Moment bounds for ions of spin 1 and 3/2 joined by a ligand at 95°

The cluster has seven orbitals and nine electrons, with model parameters in eV:
- ion A: orbitals d₁ and d₂ at ε = −5.4; U = 5, J = 0.8
- ligand L: orbitals x and y at ε = −8; U = 4, J = 0.8
- ion B: orbitals d₁, d₂ and d₃ at ε = −8.8; U = 5, J = 0.8
Each atom has Σ εᵢnᵢ + U Σ nᵢ↑nᵢ↓, plus Kanamori's (U − 5J/2)nᵢnⱼ − 2J Sᵢ·Sⱼ + J(c†ᵢ↑c†ᵢ↓cⱼ↓cⱼ↑ + h.c.) for each pair of its orbitals. The hopping −t Σσ (c†ᵢσ cⱼσ + h.c.) has t = 0.44 for A(d₁)–L(x); t = −0.44 for B(d₁)–L(x); t = 0.41 for A(d₁)–L(y) and B(d₁)–L(y).

E(S) is this finite model's lowest energy with total spin S, measured from −42.8 eV, the rounded minimum without hopping. Do high-degree operators on single atoms or bilinears between atoms give the better lower bound?

Bounds are rounded outwards (lower ones down, upper ones up). Gaps and percentages come from the printed numbers, and those marked ≤ are rounded up.

Writing n(s) for n electrons with spin s, the interacting atoms have these lowest energies at and near their fillings:
- A: 1(1/2) at −5.4; 2(0) at −6.6; 2(1) at −8.2; 3(1/2) at −5.2
- L: 2(0) at −12.8; 2(1) at −14.4; 3(1/2) at −16; 4(0) at −16
- B: 2(0) at −13.4; 2(1) at −15; 3(1/2) at −16.2; 3(3/2) at −18.6; 4(0) at −14; 4(1) at −15.6

Without hopping, a lowest state has 2(1) on A, 4(0) on L and 3(3/2) on B, at −8.2 − 16 − 18.6. With it, numerical eigenvectors give E(1/2) ≤ −0.22983, E(3/2) ≤ −0.23008 and E(5/2) ≤ −0.23048. For certified lower bounds we minimize ⟨H⟩ over symmetric moments that make ⟨X†Y⟩ positive semidefinite for X and Y in one list for the whole cluster, in a state annihilated by Σnᵢ − 9, by the total Sᶻ − S and S⁺, and by operators that lead to an impossible sector. The list always has 1, c, c† and the bilinears within each atom.

One route adds the bilinears between atoms, which gives the D, Q and G conditions. The other makes each interacting atom's density matrix positive, and adds the spin-½ parts of its cubic operators c†cc and quintic ones c†c†ccc, with adjoints, in which just one orbital, a hopping one, appears an odd number of times. For example, with A's orbitals numbered in order, the commutator of c₁↑ with that atom's energy is −5.4c₁↑ + 5n₁↓c₁↑ + 2.6n₂↑c₁↑ + 3.4n₂↓c₁↑ − 0.8S⁻₂c₁↓ + 0.8c†₁↓c₂↓c₂↑. Spin dressing adds Sᶻc↑ + S⁻c↓, with an ion's spin and another atom's hopping electron.

constraints | moments for each S | seconds | E(1/2) ≥ | E(3/2) ≥ | E(5/2) ≥ | gap/|E(3/2)|
atomic density matrices | 211, 211, 211 | 0.8 | −0.2547 | −0.2477 | −0.2322 | 7.7%
those + cubic | 451, 451, 451 | 2.2 | −0.2373 | −0.2355 | −0.23049 | 2.4%
those + cubic + quintic | 1335, 1335, 1335 | 28 | −0.2369 | −0.2353 | −0.23049 | 2.3%
DQG | 359, 359, 359 | 1.1 | −0.23006 | −0.23009 | −0.23049 | ≤0.01%
DQG + atomic density matrices | 409, 409, 409 | 2.5 | −0.23005 | −0.23009 | −0.23049 | ≤0.01%
both routes | 1453, 1453, 1453 | 35 | −0.23003 | −0.23009 | −0.23049 | ≤0.01%
both + spin dressing | 1807, 1807, 1807 | 63 | −0.22986 | −0.23009 | −0.23049 | ≤0.01%

For the quartet, which hopping takes down to −0.230 eV, DQG ends within 0.01 meV, while the atomic route leaves 5.22 meV. The trial states put the quartet 0.4 meV above the sextet, and the table proves at least 0.39 meV. These are some uncertified optimal moments for S = 3/2, each rounded on its own, where a hop is Σσ (c†c + h.c.).

mean of | first row | with cubic | DQG | last row | trial state, symmetrized
electrons in A(d₁) | 1.000 | 1.017 | 1.035 | 1.035 | 1.035
electrons in A(d₂) | 1.079 | 1.027 | 1.000 | 1.000 | 1.000
electrons in L(x) | 1.941 | 1.960 | 1.963 | 1.963 | 1.963
electrons in L(y) | 1.977 | 1.966 | 1.968 | 1.968 | 1.968
electrons in B(d₁) | 1.000 | 1.030 | 1.035 | 1.035 | 1.035
electrons in B(d₂) | 1.002 | 1.000 | 1.000 | 1.000 | 1.000
spin squared on A | 1.901 | 1.945 | 1.956 | 1.956 | 1.956
spin squared on B | 3.744 | 3.696 | 3.689 | 3.689 | 3.689
hop A(d₁)–L(x) | 0.406 | 0.285 | 0.268 | 0.268 | 0.268
hop A(d₁)–L(y) | 0.168 | 0.262 | 0.249 | 0.249 | 0.249
hop L(x)–B(d₁) | −0.405 | −0.278 | −0.268 | −0.268 | −0.268
hop L(y)–B(d₁) | 0.168 | 0.255 | 0.249 | 0.249 | 0.249
spin product of A and B | −0.970 | −0.966 | −0.971 | −0.971 | −0.971

Scaling every hopping changes the comparison as follows, leaving out S = 5/2 (within 1 meV throughout).

S | factor | E(S) ≤ | with cubic | gap | DQG | gap
1/2 | 0.25 | −0.015022 | −0.015054 | 0.21% | −0.015024 | ≤0.02%
1/2 | 0.5 | −0.059519 | −0.06001 | 0.82% | −0.059534 | ≤0.03%
1/2 | 2 | −0.8233 | −0.9049 | 9.9% | −0.8258 | 0.30%
1/2 | 4 | −2.5626 | −3.014 | 18% | −2.5784 | 0.62%
3/2 | 0.25 | −0.015023 | −0.015049 | 0.17% | −0.015025 | ≤0.02%
3/2 | 0.5 | −0.059537 | −0.05993 | 0.66% | −0.059539 | ≤0.01%
3/2 | 2 | −0.82573 | −0.8788 | 6.4% | −0.82587 | 0.017%
3/2 | 4 | −2.5745 | −2.898 | 13% | −2.5759 | 0.054%